Kerr modes with frequency doubling on an infinite decorated chain of three sites per cell

The a are boson annihilation operators, with no limit on the numbers n = a†a. H is the sum of h over all shifts of the site numbers by multiples of 3. Enclose the ground-state energy per cell, e₀, for
  (a) h = a₁†a₁ + a₂†a₂ + 2a₁†²a₁² + a₂†²a₂² + 2a₃†²a₃² − (8a₃ + a₃†²a₁ + a₃†²a₂ + a₆†²a₂ + 2a₄†²a₃ + a₆†²a₃ + h.c.)
  (b) h = −4a₁†a₁ − 4a₂†a₂ − 8a₃†a₃ + 3a₁†²a₁² + 3a₂†²a₂² + 3a₃†²a₃² − (4a₁ + 2a₂ + 3a₃ + 2a₃†²a₁ + 2a₃†²a₂ + 2a₆†²a₂ + 3a₄†²a₃ + a₆†²a₃ + h.c.)
  (c) h = 4a₂†a₂ + 3a₁†²a₁² + a₂†²a₂² + 3a₃†²a₃² − (6a₁ + 6a₂ + 6a₃ + a₃†²a₁ + 4a₃†²a₂ + 4a₆†²a₂ + a₄†²a₃ + a₆†²a₃ + h.c.)
  (d) h = 6a₁†a₁ − 8a₂†a₂ + 2a₃†a₃ + a₁†²a₁² + 2a₂†²a₂² + 3a₃†²a₃² − (3a₁ + 6a₂ + 8a₃ + 4a₃†²a₁ + 6a₃†²a₂ + a₆†²a₂ + a₄†²a₃ + a₆†²a₃ + h.c.)

Bounds are rounded outwards (lower ones down, upper ones up). Percentages come from the rounded numbers as printed.

(a) With |A|² = A†A, put each term that changes the n's into a square:
  (1/4)|4a₁ − a₃²|² = 4a₁†a₁ + (1/4)a₃†²a₃² − (a₃†²a₁ + h.c.)
  (1/4)|4a₂ − a₃²|² = 4a₂†a₂ + (1/4)a₃†²a₃² − (a₃†²a₂ + h.c.)
  (1/3)|3a₂ − a₆²|² = 3a₂†a₂ + (1/3)a₆†²a₆² − (a₆†²a₂ + h.c.)
  (1/6)|4a₃ − 3a₄²|² = (8/3)a₃†a₃ + (3/2)a₄†²a₄² − (2a₄†²a₃ + h.c.)
  (1/2)|2a₃ − a₆²|² = 2a₃†a₃ + (1/2)a₆†²a₆² − (a₆†²a₃ + h.c.)
  (4/5)|−5 + 2a₃|² = 20 + (16/5)a₃†a₃ − (8a₃ + h.c.)
Since a†²a² = n(n − 1), what is left, up to shifts, is −20 and a function of each whole number n:
  (1/2)n₁(n₁ − 1) − 3n₁ ≥ −6, at n₁ = 3
  n₂(n₂ − 1) − 6n₂ ≥ −12, at n₂ = 3
  (2/3)n₃(n₃ − 1) − (118/15)n₃ ≥ −136/5, at n₃ = 6
The squares are nonnegative, so adding all this gives e₀ ≥ −326/5 = −65.2.

For an upper bound, take coherent states with α = (1.8, 1.8, 2.4) in every cell, which replace each a and a† by its α. Then ⟨h⟩ = 3.24 + 3.24 + 2·10.4976 + 10.4976 + 2·33.1776 − 16·2.4 − 2·10.368 − 2·10.368 − 2·10.368 − 4·7.776 − 2·13.824 = −55.032.

Hence −65.2 ≤ e₀ ≤ −55.032, a gap of 18% of the trial energy's depth below the vacuum (at 0).

(b) Take
  (1/2)|4a₁ − a₃²|² = 8a₁†a₁ + (1/2)a₃†²a₃² − (2a₃†²a₁ + h.c.)
  (1/2)|4a₂ − a₃²|² = 8a₂†a₂ + (1/2)a₃†²a₃² − (2a₃†²a₂ + h.c.)
  (1/2)|4a₂ − a₆²|² = 8a₂†a₂ + (1/2)a₆†²a₆² − (2a₆†²a₂ + h.c.)
  (3/2)|2a₃ − a₄²|² = 6a₃†a₃ + (3/2)a₄†²a₄² − (3a₄†²a₃ + h.c.)
  (1/3)|3a₃ − a₆²|² = 3a₃†a₃ + (1/3)a₆†²a₆² − (a₆†²a₃ + h.c.)
  2|−2 + a₁|² = 8 + 2a₁†a₁ − (4a₁ + h.c.)
  |−2 + a₂|² = 4 + a₂†a₂ − (2a₂ + h.c.)
  |−3 + a₃|² = 9 + a₃†a₃ − (3a₃ + h.c.)
What is left, up to shifts, is −21 and
  (3/2)n₁(n₁ − 1) − 14n₁ ≥ −40, at n₁ = 5
  3n₂(n₂ − 1) − 21n₂ ≥ −48, at n₂ = 4
  (7/6)n₃(n₃ − 1) − 18n₃ ≥ −236/3, at n₃ = 8
So e₀ ≥ −563/3 ≥ −187.6667.

For an upper bound, take coherent states with α = (2.2, 1.8, 2.8) in every cell. Then ⟨h⟩ = −4·4.84 − 4·3.24 − 8·7.84 + 3·23.4256 + 3·10.4976 + 3·61.4656 − 8·2.2 − 4·1.8 − 6·2.8 − 4·17.248 − 4·14.112 − 4·14.112 − 6·13.552 − 2·21.952 = −157.5776.

Hence −187.6667 ≤ e₀ ≤ −157.5776, a gap of 19% of the trial energy's depth below the vacuum (at 0).

(c) Take
  (1/6)|6a₁ − a₃²|² = 6a₁†a₁ + (1/6)a₃†²a₃² − (a₃†²a₁ + h.c.)
  (4/3)|3a₂ − a₃²|² = 12a₂†a₂ + (4/3)a₃†²a₃² − (4a₃†²a₂ + h.c.)
  |4a₂ − a₆²|² = 16a₂†a₂ + a₆†²a₆² − (4a₆†²a₂ + h.c.)
  (1/6)|2a₃ − 3a₄²|² = (2/3)a₃†a₃ + (3/2)a₄†²a₄² − (a₄†²a₃ + h.c.)
  (1/4)|4a₃ − a₆²|² = 4a₃†a₃ + (1/4)a₆†²a₆² − (a₆†²a₃ + h.c.)
  3|−2 + a₁|² = 12 + 3a₁†a₁ − (6a₁ + h.c.)
  (3/2)|−4 + a₂|² = 24 + (3/2)a₂†a₂ − (6a₂ + h.c.)
  (3/2)|−4 + a₃|² = 24 + (3/2)a₃†a₃ − (6a₃ + h.c.)
What is left, up to shifts, is −60 and
  (3/2)n₁(n₁ − 1) − 9n₁ ≥ −18, at n₁ = 3
  n₂(n₂ − 1) − (51/2)n₂ ≥ −351/2, at n₂ = 13
  (1/4)n₃(n₃ − 1) − (37/6)n₃ ≥ −247/6, at n₃ = 13
So e₀ ≥ −884/3 ≥ −294.6667.

For an upper bound, take coherent states with α = (1.5, 3.5, 3.5) in every cell. Then ⟨h⟩ = 4·12.25 + 3·5.0625 + 150.0625 + 3·150.0625 − 12·1.5 − 12·3.5 − 12·3.5 − 2·18.375 − 8·42.875 − 8·42.875 − 2·7.875 − 2·42.875 = −261.8125.

Hence −294.6667 ≤ e₀ ≤ −261.8125, a gap of 13% of the trial energy's depth below the vacuum (at 0).

(d) Take
  (2/3)|6a₁ − a₃²|² = 24a₁†a₁ + (2/3)a₃†²a₃² − (4a₃†²a₁ + h.c.)
  (3/2)|4a₂ − a₃²|² = 24a₂†a₂ + (3/2)a₃†²a₃² − (6a₃†²a₂ + h.c.)
  (1/4)|4a₂ − a₆²|² = 4a₂†a₂ + (1/4)a₆†²a₆² − (a₆†²a₂ + h.c.)
  (1/4)|4a₃ − a₄²|² = 4a₃†a₃ + (1/4)a₄†²a₄² − (a₄†²a₃ + h.c.)
  (1/4)|4a₃ − a₆²|² = 4a₃†a₃ + (1/4)a₆†²a₆² − (a₆†²a₃ + h.c.)
  (3/4)|−4 + a₁|² = 12 + (3/4)a₁†a₁ − (3a₁ + h.c.)
  2|−3 + a₂|² = 18 + 2a₂†a₂ − (6a₂ + h.c.)
  2|−4 + a₃|² = 32 + 2a₃†a₃ − (8a₃ + h.c.)
What is left, up to shifts, is −62 and
  (3/4)n₁(n₁ − 1) − (75/4)n₁ ≥ −507/4, at n₁ = 13
  2n₂(n₂ − 1) − 38n₂ ≥ −200, at n₂ = 10
  (1/3)n₃(n₃ − 1) − 8n₃ ≥ −52, at n₃ = 12
So e₀ ≥ −1763/4 = −440.75.

For an upper bound, take coherent states with α = (3.2, 3.2, 3.8) in every cell. Then ⟨h⟩ = 6·10.24 − 8·10.24 + 2·14.44 + 104.8576 + 2·104.8576 + 3·208.5136 − 6·3.2 − 12·3.2 − 16·3.8 − 8·46.208 − 12·46.208 − 2·46.208 − 2·38.912 − 2·54.872 = −374.0304.

Hence −440.75 ≤ e₀ ≤ −374.0304, a gap of 18% of the trial energy's depth below the vacuum (at 0).